Four spins coupled to three boson modes

X and Z are Pauli matrices, a string is a product of them, and a₁, a₂ and a₃ annihilate bosons. Enclose the lowest eigenvalue E₀ of
  (a) H = −X₁ − X₂ − 4X₃ − 4X₄ + 4a₁†a₁ + (a₁ + a₁†)(Z₁ + Z₂ + Z₃) + a₂†a₂ + (a₂ + a₂†)(Z₁ − Z₂ + Z₃ + 2Z₄) + a₃†a₃ + (a₃ + a₃†)(Z₂ + Z₃ + Z₄)
  (b) H = −3X₁ − X₂ − 4X₃ − 2X₄ + a₁†a₁ + (a₁ + a₁†)(2Z₁ + Z₂ + Z₃) + a₂†a₂ + (a₂ + a₂†)(Z₁ + Z₂ + Z₃ + 2Z₄) + 4a₃†a₃ + (a₃ + a₃†)(Z₂ + Z₃ − Z₄)
  (c) H = −X₁ − X₂ − X₃ − 3X₄ + 2a₁†a₁ + (a₁ + a₁†)(Z₁ + Z₂ + 2Z₃) + a₂†a₂ + (a₂ + a₂†)(Z₁ + Z₂ + 2Z₃ + 2Z₄) + 4a₃†a₃ + (a₃ + a₃†)(Z₂ − Z₃ − Z₄)

Bounds are rounded outwards (lower ones down, upper ones up). Percentages come from the rounded numbers as printed.

(a) A mode of frequency ω that couples to a spin operator Q has ωa†a + (a + a†)Q = ω(a + Q/ω)†(a + Q/ω) − Q²/ω. The first term is nonnegative, and is dropped. Here Q²/ω is
  (Z₁ + Z₂ + Z₃)²/4 = 3/4 + (1/2)Z₁Z₂ + (1/2)Z₁Z₃ + (1/2)Z₂Z₃, for a₁
  (Z₁ − Z₂ + Z₃ + 2Z₄)²/1 = 7 − 2Z₁Z₂ + 2Z₁Z₃ + 4Z₁Z₄ − 2Z₂Z₃ − 4Z₂Z₄ + 4Z₃Z₄, for a₂
  (Z₂ + Z₃ + Z₄)²/1 = 3 + 2Z₂Z₃ + 2Z₂Z₄ + 2Z₃Z₄, for a₃
so H ≥ −43/4 + K, with K = −X₁ − X₂ − 4X₃ − 4X₄ + (3/2)Z₁Z₂ − (5/2)Z₁Z₃ − (1/2)Z₂Z₃ − 4Z₁Z₄ + 2Z₂Z₄ − 6Z₃Z₄. On any set of mutually anticommuting strings P, Σ⟨P⟩² ≤ 1, because the operator Σ⟨P⟩P has the mean Σ⟨P⟩² and squares to that same number. These inequalities can be added with weights. The weighted sets
  3 × {X₁, Z₁Z₂}
  5 × {X₃, Z₁Z₃}
  1 × {X₂, Z₂Z₃}
  8 × {X₄, Z₁Z₄}
  2 × {X₂, Z₂Z₄}
  2 × {X₄, Z₂Z₄}
  8 × {X₃, Z₃Z₄}
  4 × {X₄, Z₃Z₄}
add up to 3⟨X₁⟩² + 3⟨X₂⟩² + 13⟨X₃⟩² + 14⟨X₄⟩² + 3⟨Z₁Z₂⟩² + 5⟨Z₁Z₃⟩² + ⟨Z₂Z₃⟩² + 8⟨Z₁Z₄⟩² + 4⟨Z₂Z₄⟩² + 12⟨Z₃Z₄⟩² ≤ 33. By Cauchy–Schwarz, with each squared coupling divided by its coefficient in that sum,
  ⟨K⟩² ≤ 33·(1/3 + 1/3 + 16/13 + 16/14 + (9/4)/3 + (25/4)/5 + (1/4)/1 + 16/8 + 4/4 + 36/12) = 135619/364,
so E₀ ≥ −30.0524.

For an upper bound, give the spins (⟨Z⟩, ⟨X⟩) = (1, 0), (−1, 0), (0.96, 0.28), (0.96, 0.28), so that ⟨Q⟩ is 0.96 for a₁, 4.88 for a₂ and 0.92 for a₃. A coherent state with a = −⟨Q⟩/ω adds −⟨Q⟩²/ω, and ⟨H⟩ = −4·0.28 − 4·0.28 − 0.25·0.9216 − 23.8144 − 0.8464 = −27.1312.

Hence −30.0524 ≤ E₀ ≤ −27.1312, a gap of 11% of the trial energy's depth below the mean over all spin states with no bosons (at 0).

(b) Here Q²/ω is
  (2Z₁ + Z₂ + Z₃)²/1 = 6 + 4Z₁Z₂ + 4Z₁Z₃ + 2Z₂Z₃, for a₁
  (Z₁ + Z₂ + Z₃ + 2Z₄)²/1 = 7 + 2Z₁Z₂ + 2Z₁Z₃ + 4Z₁Z₄ + 2Z₂Z₃ + 4Z₂Z₄ + 4Z₃Z₄, for a₂
  (Z₂ + Z₃ − Z₄)²/4 = 3/4 + (1/2)Z₂Z₃ − (1/2)Z₂Z₄ − (1/2)Z₃Z₄, for a₃
so H ≥ −55/4 + K, with K = −3X₁ − X₂ − 4X₃ − 2X₄ − 6Z₁Z₂ − 6Z₁Z₃ − (9/2)Z₂Z₃ − 4Z₁Z₄ − (7/2)Z₂Z₄ − (7/2)Z₃Z₄. The weighted sets
  7 × {X₁, Z₁Z₂}
  3 × {X₁, Z₁Z₃}
  4 × {X₃, Z₁Z₃}
  1 × {X₂, Z₂Z₃}
  4 × {X₃, Z₂Z₃}
  5 × {X₄, Z₁Z₄}
  2 × {X₂, Z₂Z₄}
  2 × {X₄, Z₂Z₄}
  4 × {X₃, Z₃Z₄}
add up to 10⟨X₁⟩² + 3⟨X₂⟩² + 12⟨X₃⟩² + 7⟨X₄⟩² + 7⟨Z₁Z₂⟩² + 7⟨Z₁Z₃⟩² + 5⟨Z₂Z₃⟩² + 5⟨Z₁Z₄⟩² + 4⟨Z₂Z₄⟩² + 4⟨Z₃Z₄⟩² ≤ 32. By Cauchy–Schwarz,
  ⟨K⟩² ≤ 32·(9/10 + 1/3 + 16/12 + 4/7 + 36/7 + 36/7 + (81/4)/5 + 16/5 + (49/4)/4 + (49/4)/4) = 90044/105,
so E₀ ≥ −43.0342.

For an upper bound, give the spins (⟨Z⟩, ⟨X⟩) = (−1, 0), (−1, 0), (−0.96, 0.28), (−1, 0), so that ⟨Q⟩ is −3.96 for a₁, −4.96 for a₂ and −0.96 for a₃. Then ⟨H⟩ = −4·0.28 − 15.6816 − 24.6016 − 0.25·0.9216 = −41.6336.

Hence −43.0342 ≤ E₀ ≤ −41.6336, a gap of 3.4% of the trial energy's depth below the mean over all spin states with no bosons (at 0).

(c) Here Q²/ω is
  (Z₁ + Z₂ + 2Z₃)²/2 = 3 + Z₁Z₂ + 2Z₁Z₃ + 2Z₂Z₃, for a₁
  (Z₁ + Z₂ + 2Z₃ + 2Z₄)²/1 = 10 + 2Z₁Z₂ + 4Z₁Z₃ + 4Z₁Z₄ + 4Z₂Z₃ + 4Z₂Z₄ + 8Z₃Z₄, for a₂
  (Z₂ − Z₃ − Z₄)²/4 = 3/4 − (1/2)Z₂Z₃ − (1/2)Z₂Z₄ + (1/2)Z₃Z₄, for a₃
so H ≥ −55/4 + K, with K = −X₁ − X₂ − X₃ − 3X₄ − 3Z₁Z₂ − 6Z₁Z₃ − (11/2)Z₂Z₃ − 4Z₁Z₄ − (7/2)Z₂Z₄ − (17/2)Z₃Z₄. The weighted sets
  3 × {X₁, Z₁Z₂}
  2 × {X₁, Z₁Z₃}
  4 × {X₃, Z₁Z₃}
  5 × {X₂, Z₂Z₃}
  4 × {X₄, Z₁Z₄}
  3 × {X₄, Z₂Z₄}
  1 × {X₃, Z₃Z₄}
  7 × {X₄, Z₃Z₄}
add up to 5⟨X₁⟩² + 5⟨X₂⟩² + 5⟨X₃⟩² + 14⟨X₄⟩² + 3⟨Z₁Z₂⟩² + 6⟨Z₁Z₃⟩² + 5⟨Z₂Z₃⟩² + 4⟨Z₁Z₄⟩² + 3⟨Z₂Z₄⟩² + 8⟨Z₃Z₄⟩² ≤ 29. By Cauchy–Schwarz,
  ⟨K⟩² ≤ 29·(1/5 + 1/5 + 1/5 + 9/14 + 9/3 + 36/6 + (121/4)/5 + 16/4 + (49/4)/3 + (289/4)/8) = 3255221/3360,
so E₀ ≥ −44.8759.

For an upper bound, give the spins (⟨Z⟩, ⟨X⟩) = (−1, 0), (−1, 0), (−1, 0), (−1, 0), so that ⟨Q⟩ is −4 for a₁, −6 for a₂ and 1 for a₃. Then ⟨H⟩ = −0.5·16 − 36 − 0.25 = −44.25.

Hence −44.8759 ≤ E₀ ≤ −44.25, a gap of 1.4% of the trial energy's depth below the mean over all spin states with no bosons (at 0).